Bounds on the torsion barrier of HOOH⁺

HOOH⁺ is a chain H–O–O–H with dihedral angle τ (0° is cis), with its middle bond along z, lying in the yz plane when planar. The geometries, and the symmetries whose lowest states are wanted, are (each labelled in its own group):
τ | O–H | O–O | ∠HOO | state | configuration
0° | 1.00 Å | 1.30 Å | 112° | ²A₂ in C₂v | 2b₂² 3a₁² 4a₁² 1b₁² 3b₂² 1a₂¹
90° | 1.01 Å | 1.31 Å | 112° | ²A in C₂ | 2b² 3a² 3b² 4a² 4b² 5a¹
180° | 1.00 Å | 1.30 Å | 105° | ²Bg in C₂h | 2bu² 3bu² 3ag² 1au² 4ag² 1bg¹

At each geometry Ĥ is the Coulomb Hamiltonian of 11 electrons (6 more are frozen) in 9 orbitals: the highest occupied orbitals of restricted Hartree–Fock in cc-pVTZ, and the virtual combinations that complete the STO-3G space by largest overlap. Its rounded integrals define a finite-basis problem, not the continuum one. Bound the energy differences, in mEh, from k Lanczos steps on each Hartree–Fock (HF) determinant. Bounds are rounded outwards. Widths are taken from the printed bounds; other table entries, intermediate steps and diagnostics use unrounded values.

As exceptions, Ritz differences, bounds on differences and percentages based on them come from bounds that are already rounded. The percentage after “at least” is rounded down.

Count each spectrum from its own HF energy (−150.472 Eh at 180°), so that the first Lanczos element is a₁ = 0. Later diagonal elements are a_k, and off-diagonal ones b_k. β is the second level rounded down, proved by an untimed Cholesky factorization of the whole matrix with its lowest state lifted. Percentages are the largest uncertified weights of excitations.
τ | HF energy | states | second level | β | largest part of b₁² | b₁ | a₂ | b₂
0° | 13.4545 | 1484 | 81% 3b₂ → 4b₂ | 383 | 17% 4a₁ 1b₁ → 1a₂ 4b₂ | 421.24 | 1936.53 | 749.59
90° | 49.22156 | 3024 | 89% 4a → 5a | 78 | 8.8% 3b 4a → 5a 5b | 407.83 | 1919.60 | 744.88
180° | 0 | 1484 | 46% 3bu → 4bu | 495 | 13% 3ag 1au → 1bg 4bu | 420.68 | 1934.21 | 753.69

The lowest Ritz value U is an upper bound, and Temple's U − σ²/(β − U) a lower one. Lehmann's, the best from the same moments, is the lowest level after adding the diagonal element that makes β an eigenvalue. Take k = 2. At 180°, U = 1934.21/2 − √(1934.21²/4 + 420.68²) ≈ −87.53, with the residual σ = 753.69×87.53/√(420.68² + 87.53²) = 153.53, so Temple gives −87.53 − 153.53²/582.53 > −128.1. Lehmann's extra element is 495 + 753.69²/(1934.21 − 495 + 420.68²/495) = 811.2, which gives −122.3. At 90°, U = 1919.60/2 − √(1919.60²/4 + 407.83²) ≈ −83.05, with the residual σ = 744.88×83.05/√(407.83² + 83.05²) = 148.64, so Temple gives −83.05 − 148.64²/161.05 ≈ −220.3. Lehmann's extra element is 78 + 744.88²/(1919.60 − 78 + 407.83²/78) = 217.6, which gives −205.0.

To enclose the difference between 90° and 180° (uncertified, 52.62), start from that of the HF energies, add a bound on the first one's correlation energy, and subtract the opposite bound on the second's. The correlation energies shown use Lehmann's bound:
k | ms | correlation, 180° | correlation, 90° | Ritz difference (no bound) | Temple | Lehmann | width/difference
1 | 10 | [−357.6, 0] | [−2132.5, 0] | 49.2 | [−2083.3, 406.9] | [−2083.3, 406.9] | 47
2 | 18 | [−122.3, −87.5] | [−205.0, −83.0] | 53.7 | [−83.6, 94.4] | [−68.3, 88.6] | 3.0
3 | 26 | [−103.6, −96.7] | [−118.5, −91.9] | 54.02 | [18.8, 63.5] | [27.4, 61.0] | 0.64
4 | 35 | [−100.8, −98.8] | [−103.2, −94.4] | 53.62 | [39.9, 56.9] | [44.8, 55.7] | 0.21
6 | 52 | [−99.89, −99.68] | [−97.4, −95.6] | 53.30 | [49.30, 53.74] | [51.50, 53.52] | 0.038
8 | 68 | [−99.813, −99.790] | [−96.62, −96.07] | 52.94 | [50.991, 52.998] | [52.391, 52.965] | 0.011
10 | 84 | [−99.807, −99.804] | [−96.46, −96.27] | 52.76 | [51.995, 52.762] | [52.565, 52.759] | 0.0037
12 | 100 | [−99.806, −99.805] | [−96.416, −96.361] | 52.67 | [52.406, 52.668] | [52.610, 52.667] | 0.0011

Against the uncertified −99.81 and −96.41, the printed upper bounds at k = 4 are off by 1.01 and 2.01, which cancel to 1 in their difference. In the enclosure they add, along with Lehmann's 0.99 and 6.79, to 10.8 before its own rounding. The first row to prove that 90° lies above 180° is k = 3. Correlation within this space raises the difference by at least 6.8%.

τ | largest weights (uncertified) | correlation, k = 12 | above 180° | kJ/mol | CCSD(T), kJ/mol
0° | 94% ROHF and 1.9% 4a₁ 1b₁ → 1a₂ 4b₂ | [−99.936, −99.935] | [13.323, 13.326] | [34.97, 34.99] | 34.6
90° | 93% ROHF | [−96.416, −96.361] | [52.610, 52.667] | [138.12, 138.28] | 132.8
180° | 94% ROHF and 1.2% 3ag 1au → 1bg 4bu | [−99.806, −99.805] | 0 | 0 | 0

No other symmetry of the same spin in this space falls below these bounds. So in this model any path from 180° through the 90° geometry climbs at least 138.12 kJ/mol; other paths are not bounded. The last column, uncertified, correlates the valence electrons in all of cc-pVTZ. It puts 90° 3.9% below the middle of its interval.